Density-matrix bounds for the thioformaldehyde radical cation (H₂CS⁺) as the C–S bond stretches, (5e, 5o)

The model geometry is planar C2v, with these bond lengths in Å: C–S 1.59; each C–H 1.11. Angle: H1–C–H2 118°. From there C–S is set to r = 1.4, 1.59, 1.9, 2.3, 2.7, 3.2 and 4 Å, the pieces moving rigidly. At each point H is the Coulomb Hamiltonian of 5 electrons in the 5 natural orbitals of a ²B₂ CASSCF/cc-pVDZ solution, with 9 inner orbitals (6 a₁, 1 b₁, 2 b₂) kept full. This finite model is defined by its integrals in double precision, and its lower bounds say nothing about the continuum.

Orbitals at 1.59 Å (C2v labels; main atomic weights):
1 (a₁): σ(C–S); S 3p 52%, C 2p 35%
2 (b₁): π(C–S); S 3p 65%, C 2p 34%
3 (b₂): S 3p
4 (b₁): π*(C–S); C 2p 63%, S 3p 34%
5 (a₁): σ*(C–S); S 3p 40%, C 2p 27%, C 2s 18%

E(r) is H's lowest doublet eigenvalue, in millihartree (mEh) from −436.221 hartree. The correlation energy will mean its depth below Φ, the high-spin determinant of these orbitals with most weight in that state. How do the lower bounds hold up along this path, and what do they prove about its shape?

Energy bounds are rounded outwards (lower ones down, upper ones up). The gaps and percentages that follow come from the printed numbers.

⟨H⟩ is linear in the one- and two-electron density matrices (the moments), so its minimum under conditions that every state obeys is a lower bound, here certified in interval arithmetic. The minimizing moments are called the optimum. With annihilators a, occupations n = a†a and their total N, ⟨B†B⟩ ≥ 0 for any linear combination B of monomials aa (D), a†a† (Q) or a†a (G). For aaa (T1) or a†aa (T2), the three-electron terms cancel in ⟨B†B + BB†⟩ ≥ 0. With S_z = S = 1/2, the sum rules are ⟨X(N↑ − 3)⟩ = ⟨X(N↓ − 2)⟩ = ⟨XS₊⟩ = 0 for X = 1 or a†a.

Full CI gives the trial state Ψ (²B₂), which is numerically exact, so the gaps below are the lower bounds' own slack.
r | natural occupations | weight of Φ | correlation energy | E ≤
1.4 Å | 1.98 1.95 1.00 0.05 0.02 | 0.96 | 44.4 | 1.692
1.59 Å | 1.98 1.92 1.00 0.08 0.02 | 0.95 | 55.3 | −55.557
1.9 Å | 1.94 1.87 1.00 0.13 0.06 | 0.90 | 76.5 | −26.054
2.3 Å | 1.86 1.74 1.00 0.26 0.14 | 0.78 | 116 | 48.50
2.7 Å | 1.70 1.39 1.00 0.61 0.30 | 0.50 | 195 | 99.74
3.2 Å | 1.41 1.13 1.00 0.87 0.59 | 0.27 | 298 | 126.46
4 Å | 1.12 1.03 1.00 0.97 0.88 | 0.16 | 421 | 137.97
At 2.7 Å, 3.2 Å and 4 Å, Φ is a poor reference. It may lie well above the Hartree–Fock determinant, which would make the relative gaps there look smaller.

Lower bounds, with each gap as a share of the correlation energy:
r | DQ | DQG | DQG+T1 | DQG+T1+T2
1.4 Å | −84.2 (193%) | 0.528 (2.6%) | 1.340 (0.79%) | 1.680 (0.027%)
1.59 Å | −170.4 (208%) | −57.312 (3.2%) | −56.187 (1.1%) | −55.617 (0.11%)
1.9 Å | −208.9 (239%) | −29.82 (4.9%) | −27.748 (2.2%) | −26.465 (0.54%)
2.3 Å | −249 (256%) | 38.90 (8.3%) | 42.93 (4.8%) | 45.96 (2.2%)
2.7 Å | −309 (210%) | 85.22 (7.4%) | 89.95 (5.0%) | 94.97 (2.4%)
3.2 Å | −379 (170%) | 110.92 (5.2%) | 113.90 (4.2%) | 118.87 (2.5%)
4 Å | −451 (140%) | 118.48 (4.6%) | 120.45 (4.2%) | 126.14 (2.8%)
mean seconds | 0.07 | 0.1 | 0.2 | 0.6

Next is the DQG optimum, uncertified. An eigenvalue is the least value of a condition's mean square over B with coefficients of norm 1 (– if above −10⁻⁵).
r | DQG gap | largest difference from Ψ's occupations | T1 eigenvalue | T2 eigenvalue | gap closed by T1
1.4 Å | 1.164 | 0.0022 | −0.0023 | −0.0033 | 70%
1.59 Å | 1.755 | 0.0058 | −0.0042 | −0.0059 | 64%
1.9 Å | 3.766 | 0.016 | −0.0078 | −0.011 | 55%
2.3 Å | 9.60 | 0.032 | −0.016 | −0.026 | 42%
2.7 Å | 14.52 | 0.086 | −0.035 | −0.049 | 33%
3.2 Å | 15.54 | 0.15 | −0.080 | −0.10 | 19%
4 Å | 19.49 | 0.13 | −0.095 | −0.12 | 10%

At 1.59 Å, Ψ has the leading weights |22100⟩ 0.945, |20120⟩ 0.028, |11111⟩ 0.013 (digits are occupations of that point's natural orbitals, in order). The DQG optimum violates T1, for example on orbitals 1 [σ(C–S)], 2 [π(C–S)], 4 [π*(C–S)] and 5 [σ*(C–S)]. Take B₁ = a₄↑a₂↓a₁↑ and B₂ = a₅↑a₁↓a₁↑ (braces are anticommutators).
rounded mean of | Ψ | DQG
{B₁†, B₁} = n₁↑n₂↓n₄↑ + (1−n₁↑)(1−n₂↓)(1−n₄↑) = 1 − n₁↑ − n₂↓ − n₄↑ + n₁↑n₂↓ + n₁↑n₄↑ + n₂↓n₄↑ | 0.0091 | 0.0074
{B₂†, B₂} = n₁↑n₁↓n₅↑ + (1−n₁↑)(1−n₁↓)(1−n₅↑) | 0.0008 | 0.0000
{B₁†, B₂} = [n₁↑ + (1−n₁↑)]a†₂↓a†₄↑a₅↑a₁↓ = a†₂↓a†₄↑a₅↑a₁↓ | −0.0025 | −0.0039
In the last column B₂ has a mean square of about zero, which by Cauchy–Schwarz leaves no room for such a cross term. For B = B₁ + 2B₂, ⟨B†B + BB†⟩ = 0.0074 + 4×0.0000 − 4×0.0039 = −0.0082, against 0.0023 in Ψ. Alone, this 2×2 block gives E ≥ −57.220, closing 5.2% of the gap.

That optimum also violates T2, for example on orbitals 1 [σ(C–S)], 2 [π(C–S)], 4 [π*(C–S)] and 5 [σ*(C–S)]. Take B₁ = a†₅↑a₅↓a₄↑ and B₂ = a†₂↓a₅↓a₁↓.
rounded mean of | Ψ | DQG
{B₁†, B₁} = n₄↑(1−n₅↑)n₅↓ + (1−n₄↑)n₅↑(1−n₅↓) = n₅↑ − n₄↑n₅↑ + n₄↑n₅↓ − n₅↑n₅↓ | 0.0093 | 0.0072
{B₂†, B₂} = n₁↓(1−n₂↓)n₅↓ + (1−n₁↓)n₂↓(1−n₅↓) | 0.0020 | 0.0006
{B₁†, B₂} = [n₅↓ + (1−n₅↓)]a†₂↓a†₄↑a₅↑a₁↓ = a†₂↓a†₄↑a₅↑a₁↓ | −0.0025 | −0.0039
In the last column the cross term's size exceeds the Cauchy–Schwarz limit √(0.0072×0.0006) = 0.0021. For B = B₁ + 2B₂, ⟨B†B + BB†⟩ = 0.0072 + 4×0.0006 − 4×0.0039 = −0.0060, against 0.0073 in Ψ. Alone, this 2×2 block gives E ≥ −57.279, closing 1.9% of the gap.

At 4 Å, where the DQG gap is largest in mEh, Ψ has the leading weights |11111⟩ 0.163, |22100⟩ 0.157, |20120⟩ 0.143. The DQG optimum violates T1, for example on orbitals 1 [σ(C–S)], 2 [π(C–S)], 4 [π*(C–S)] and 5 [σ*(C–S)]. Take B₁ = a₂↓a₁↓a₁↑, B₂ = a₅↑a₄↓a₁↓ and B₃ = a₅↓a₄↓a₁↑.
rounded mean of | Ψ | DQG
{B₁†, B₁} = n₁↑n₁↓n₂↓ + (1−n₁↑)(1−n₁↓)(1−n₂↓) = 1 − n₁↑ − n₁↓ − n₂↓ + n₁↑n₁↓ + n₁↑n₂↓ + n₁↓n₂↓ | 0.330 | 0.421
{B₂†, B₂} = n₁↓n₄↓n₅↑ + (1−n₁↓)(1−n₄↓)(1−n₅↑) | 0.055 | 0.090
{B₃†, B₃} = n₁↑n₄↓n₅↓ + (1−n₁↑)(1−n₄↓)(1−n₅↓) | 0.053 | 0.061
{B₁†, B₂} = −[n₁↓ + (1−n₁↓)]a†₁↑a†₂↓a₅↑a₄↓ = −a†₁↑a†₂↓a₅↑a₄↓ | 0.111 | 0.201
{B₁†, B₃} = [n₁↑ + (1−n₁↑)]a†₁↓a†₂↓a₅↓a₄↓ = a†₁↓a†₂↓a₅↓a₄↓ | 0.109 | −0.146
{B₂†, B₃} = [n₄↓ + (1−n₄↓)]a†₁↓a†₅↑a₅↓a₁↑ = a†₁↓a†₅↑a₅↓a₁↑ | 0.054 | 0.021
For B = B₁ − B₂ + B₃, the last column gives ⟨B†B + BB†⟩ = 0.421 + 0.090 + 0.061 − 2×0.201 − 2×0.146 − 2×0.021 = −0.164, against 0.326 in Ψ. Alone, this 3×3 block gives E ≥ 118.59, closing 0.6% of the gap.

That optimum also violates T2, for example on orbitals 1 [σ(C–S)], 2 [π(C–S)], 4 [π*(C–S)] and 5 [σ*(C–S)]. Take B₁ = a†₂↓a₅↓a₅↑, B₂ = a†₂↓a₁↓a₁↑ and B₃ = a†₄↓a₅↑a₁↓.
rounded mean of | Ψ | DQG
{B₁†, B₁} = (1−n₂↓)n₅↑n₅↓ + n₂↓(1−n₅↑)(1−n₅↓) = n₂↓ − n₂↓n₅↑ − n₂↓n₅↓ + n₅↑n₅↓ | 0.330 | 0.471
{B₂†, B₂} = n₁↑n₁↓(1−n₂↓) + (1−n₁↑)(1−n₁↓)n₂↓ | 0.346 | 0.287
{B₃†, B₃} = n₁↓(1−n₄↓)n₅↑ + (1−n₁↓)n₄↓(1−n₅↑) | 0.053 | 0.048
{B₁†, B₂} = [(1−n₂↓) + n₂↓]a†₅↑a†₅↓a₁↓a₁↑ = a†₅↑a†₅↓a₁↓a₁↑ | −0.332 | −0.302
{B₁†, B₃} = −[n₅↑ + (1−n₅↑)]a†₄↓a†₅↓a₂↓a₁↓ = −a†₄↓a†₅↓a₂↓a₁↓ | −0.109 | 0.146
{B₂†, B₃} = −[n₁↓ + (1−n₁↓)]a†₁↑a†₄↓a₅↑a₂↓ = −a†₁↑a†₄↓a₅↑a₂↓ | 0.109 | 0.017
For B = B₁ + B₂ − B₃, the last column gives ⟨B†B + BB†⟩ = 0.471 + 0.287 + 0.048 − 2×0.302 − 2×0.146 − 2×0.017 = −0.124, against 0.065 in Ψ. Alone, this 3×3 block gives E ≥ 118.52, closing 0.2% of the gap.

One point's lower bound and another's upper bound enclose E(4 Å) − E(1.59 Å), which the trial energies put at 193.527.
conditions | at least | at most | width over that
DQG | 118.48 − (−55.557) = 174.037 | 137.97 − (−57.312) = 195.282 | 11%
DQG+T1 | 120.45 − (−55.557) = 176.007 | 137.97 − (−56.187) = 194.157 | 9.4%
DQG+T1+T2 | 126.14 − (−55.557) = 181.697 | 137.97 − (−55.617) = 193.587 | 6.1%
DQG proves that 1.59 Å is the lowest of these points in this orbital space, whereas DQ cannot rule out 1.4 Å, 1.9 Å, 2.3 Å, 2.7 Å, 3.2 Å or 4 Å.